Rydberg blockade on a 14-site patch of the triangular lattice, at detuning Δ = 0

14 atoms sit on a triangular grid of spacing 1 (dots are empty):
 .   .   1   .
   2   3   4
 5   6   7   8
   .   9  10
11  12  13   .
   .  14   .
A radius of 1.3 blockades 25 pairs. No such pair may be doubly excited. In units of half the Rabi frequency, H = −Σ σˣᵢ − Δk on the allowed configurations, where k counts excited atoms and Δ = 0. Bound the lowest energy E₀.

Bounds, including those on Hψ/ψ, ⟨k⟩ and the cliques' levels, are rounded outwards (lower ones down, upper ones up). Widths come from the printed bounds.

Keeping the blockade only inside the cliques {1,3,4}, {2,5,6}, {7,8,10}, {9,12,13}, {11}, {14} enlarges the space, which can only lower the energy. Each clique is then a superatom whose drive grows as √size, with lowest level −√3 > −1.733 and −√1 = −1, so E₀ ≥ −4×1.733 − 2×1 = −8.932.

Off-diagonal elements are ≤ 0, so E₀ ≥ min Hψ/ψ for any ψ > 0 (Barta). The N(k) configurations with k excitations leave at most F(k) atoms free to be excited. Take ψ = 0.63ᵏ. Then Hψ/ψ (last column) is lowest for an excited set that leaves the most free:
k | N | such a set | its free atoms | F | −k/0.63 − 0.63F ≥
0 | 1 | {} | {1…14} | 14 | −8.82
1 | 14 | {11} | {1…10,13,14} | 12 | −9.15
2 | 66 | {11,14} | {1…10} | 10 | −9.48
3 | 130 | {1,11,14} | {2,5…10} | 7 | −9.18
4 | 108 | {1,2,11,14} | {7,8,9,10} | 4 | −8.87
5 | 34 | {1,8,9,11,14} | {2,5} | 2 | −9.2
6 | 3 | {1,2,8,9,11,14} | {} | 0 | −9.53
So this ψ gives E₀ ≥ −9.53. From above, ψ = 0.6ᵏ weights the rows by N×0.36ᵏ ≈ 1, 5.04, 8.55, 6.07, 1.81, 0.206, 0.00653. The unrounded weights give ⟨k⟩ ≥ 2.145, so E₀ ≤ −(2/0.6)⟨k⟩ ≤ −7.15.

Now let ψ be any function of k. Barta gives E₀ ≥ −9.19 if every ratio r(k) = ψ(k+1)/ψ(k) has F(k)r(k) ≤ 9.19 − k/r(k−1). Rounding each down:
  r(0) = 9.19/14 → 0.656
  r(1) = (9.19 − 1/0.656)/12 → 0.638
  r(2) = (9.19 − 2/0.638)/10 → 0.605
  r(3) = (9.19 − 3/0.605)/7 → 0.604
  r(4) = (9.19 − 4/0.604)/4 → 0.641
  r(5) = (9.19 − 5/0.641)/2 → 0.694
and finally 9.19 − 6/0.694 ≈ 0.54 ≥ 0. This is a tridiagonal eigenproblem with squared off-diagonals (k+1)F(k) = 14, 24, 30, 28, 20, 12. Rayleigh's upper bound replaces F(k) by its mean (k+1)N(k+1)/N(k), giving 14, 2²×66/14 ≈ 18.9, 3²×130/66 ≈ 17.7, 4²×108/130 ≈ 13.3, 5²×34/108 ≈ 7.87, 6²×3/34 ≈ 3.18.

Or each excited atom brings its own factor:
atoms | neighbours | factor | true occupation ≈
11 | 11: {12} | 0.91 | 0.44
1 | 1: {3,4} | 0.61 | 0.30
5 | 5: {2,6} | 0.61 | 0.25
14 | 14: {12,13} | 0.77 | 0.34
2 | 2: {3,5,6} | 0.61 | 0.15
8 | 8: {4,7,10} | 0.72 | 0.24
4 | 4: {1,3,7,8} | 0.5 | 0.08
10 | 10: {7,8,9,13} | 0.5 | 0.10
12 | 12: {9,11,13,14} | 0.42 | 0.03
13 | 13: {9,10,12,14} | 0.49 | 0.08
3 | 3: {1,2,4,6,7} | 0.61 | 0.08
6 | 6: {2,3,5,7,9} | 0.5 | 0.06
9 | 9: {6,7,10,12,13} | 0.72 | 0.18
7 | 7: {3,4,6,8,9,10} | 0.49 | 0.05
Of the 356 configurations, none is worse than the first of these three:
  none excited, all free: −4×0.61 − 3×0.5 − 2×0.49 − 2×0.72 − 0.91 − 0.42 − 0.77 ≥ −8.460
  {1,5,7,11,13} excited, none free: −2/0.61 − 2/0.49 − 1/0.91 ≥ −8.460
  {1,2,7,11,13} excited, none free: −2/0.61 − 2/0.49 − 1/0.91 ≥ −8.460
So E₀ ≥ −8.460, against −9.53 with one factor.

Barta's and Rayleigh's bounds, each optimized separately, with parameters counted after symmetry and widths relative to the 7.4615 that driving provably gains:
  ψ(k), from the two tridiagonal eigenvalues (6 parameters): [−9.1801, −7.1776], 27%
  a factor per excited atom (14 parameters): [−8.4492, −7.4381], 14%
  × a function of k (19 parameters): [−8.0736, −7.4431], 8.5%
  × a factor per free atom (29 parameters, 0.1 s): [−7.5751, −7.4603], 1.5%
  × pair factors at distance 2 in the blockade graph (54 parameters, 0.2 s): [−7.5217, −7.4608], 0.82%
  eigenvector (all 356 configurations): [−7.4616, −7.4615]

Elsewhere ψ(k) gives [−3.15, −2.85] at Δ = −4, [−16.60, −13.88] at Δ = 2 and [−120.60, −120.15] at Δ = 20. For large Δ the ends approach −6Δ − 12/Δ and −6Δ − 3.18/Δ.